Slowest relaxation of a stirred mixture of 4 species

N particles react by
A + B ⇌ A + C, k = 1 forward, 1 back
A + B ⇌ 2D, k = 4 forward, 1 back
A + C ⇌ A + D, k = 2 forward, 1 back
2B ⇌ 2C, k = 1 forward, 1 back
2B ⇌ 2D, k = 4 forward, 1 back
B + D ⇌ 2C, k = 1 forward, 2 back
B + D ⇌ C + D, k = 1 forward, 1 back
at rates k·nn′/N, or k·n(n − 1)/N for like reactants. Bound the master equation's least nonzero decay rate Δ, over all compositions, as N → ∞.

All bounds are rounded outwards (lower ones down, upper ones up). The percentage width comes from the printed bounds.

Write dp/dt = −Hp/N. Detailed balance holds at A:B:C:D = 1:1:1:2, so H is similar to a sum of positive terms hᵢⱼ, one for each pair of particles. Two particles: H = [[5,−1,0,0,0,0,0,−2], [−1,3,−1,0,0,0,0,0], [0,−2,1,0,0,0,0,0], [0,0,0,10,0,−2,0,−2], [0,0,0,0,2,−4,−1,0], [0,0,0,−2,−1,6,0,0], [0,0,0,0,−1,0,1,0], [−4,0,0,−8,0,0,0,4]] on AB,AC,AD,BB,BD,CC,CD,DD; and H = 0 on any other pair. So a pair term has norm at most 12.718.

Upper bounds. The fractions obey a′ = −4ab + d², b′ = −5ab + ac − 10b² − 2bd + 4c² + cd + 3d², c′ = ab − 3ac + ad + 2b² + 3bd − 6c² − cd, d′ = 8ab + 2ac − ad + 8b² − bd + 2c² − 4d². Near an equilibrium, linear observables are eigenfunctions up to an error of order 1/√N, so each nonzero eigenvalue x of the linearized dynamics is at least Δ. Among the species present, its matrix is minus the Jacobian. For absent species it is instead minus the rate matrix of one such particle in that background, which counts as lost when a reaction leaves two of them. For example, by composition A:B:C:D,
1:0:0:0 has [[0,0,0,0], [0,5,−1,0], [0,−1,3,−1], [0,0,−2,1]], x(x³ − 9x² + 20x − 4) = 0, so Δ ≤ 0.2216.
1:1:1:2 has [[4,4,0,−4], [4,29,−11,−11], [0,−11,17,−3], [−8,−22,−6,18]]/5, x(25x³ − 340x² + 1148x − 608) = 0, so Δ ≤ 0.6481.

Lower bounds. H² sums products of pair terms that coincide (≥ 0), share one particle (T) or are disjoint (R ≥ 0). If T + tR ≥ κH for n particles and some fixed t, averaging over the n-subsets of N particles gives T + tR(n − 3)/(N − 3) ≥ κH(N − 2)/(n − 2). For large N the left side is at most H², so Δ ≥ κ/(n − 2).

Lower bounds on Δ as n grows. Knabe's version uses only the n-particle gap ε and the pair term's norm, and the other columns are κ/(n − 2):
n | largest matrix | gap ε of H ≥ | Knabe (ε − 12.718)/(n − 2) | t = 0 | t = 1 | t = 100 | seconds
3 | 19 | 0.4156 | none | fails (≈ −4.2) | fails (≈ −4.2) | fails (≈ −4.2) | 0.02
4 | 34 | 0.5857 | none | fails (≈ −2.2) | fails (≈ −2.0) | fails (≈ −0.38) | 0.03
5 | 55 | 0.7729 | none | fails (≈ −1.5) | fails (≈ −1.2) | 0.208 | 0.04
7 | 119 | 1.186 | none | fails (≈ −0.88) | fails (≈ −0.57) | 0.2174 | 0.08
10 | 285 | 1.837 | none | fails (≈ −0.51) | fails (≈ −0.15) | 0.2192 | 0.4

So 0.2192 ≤ Δ ≤ 0.2216, a width of 1.1% of the upper bound. A worst state (uncertified) at n = 10, t = 100 has mean composition 90:<1:2:8%, against 100:0:0:0% for the best equilibrium above.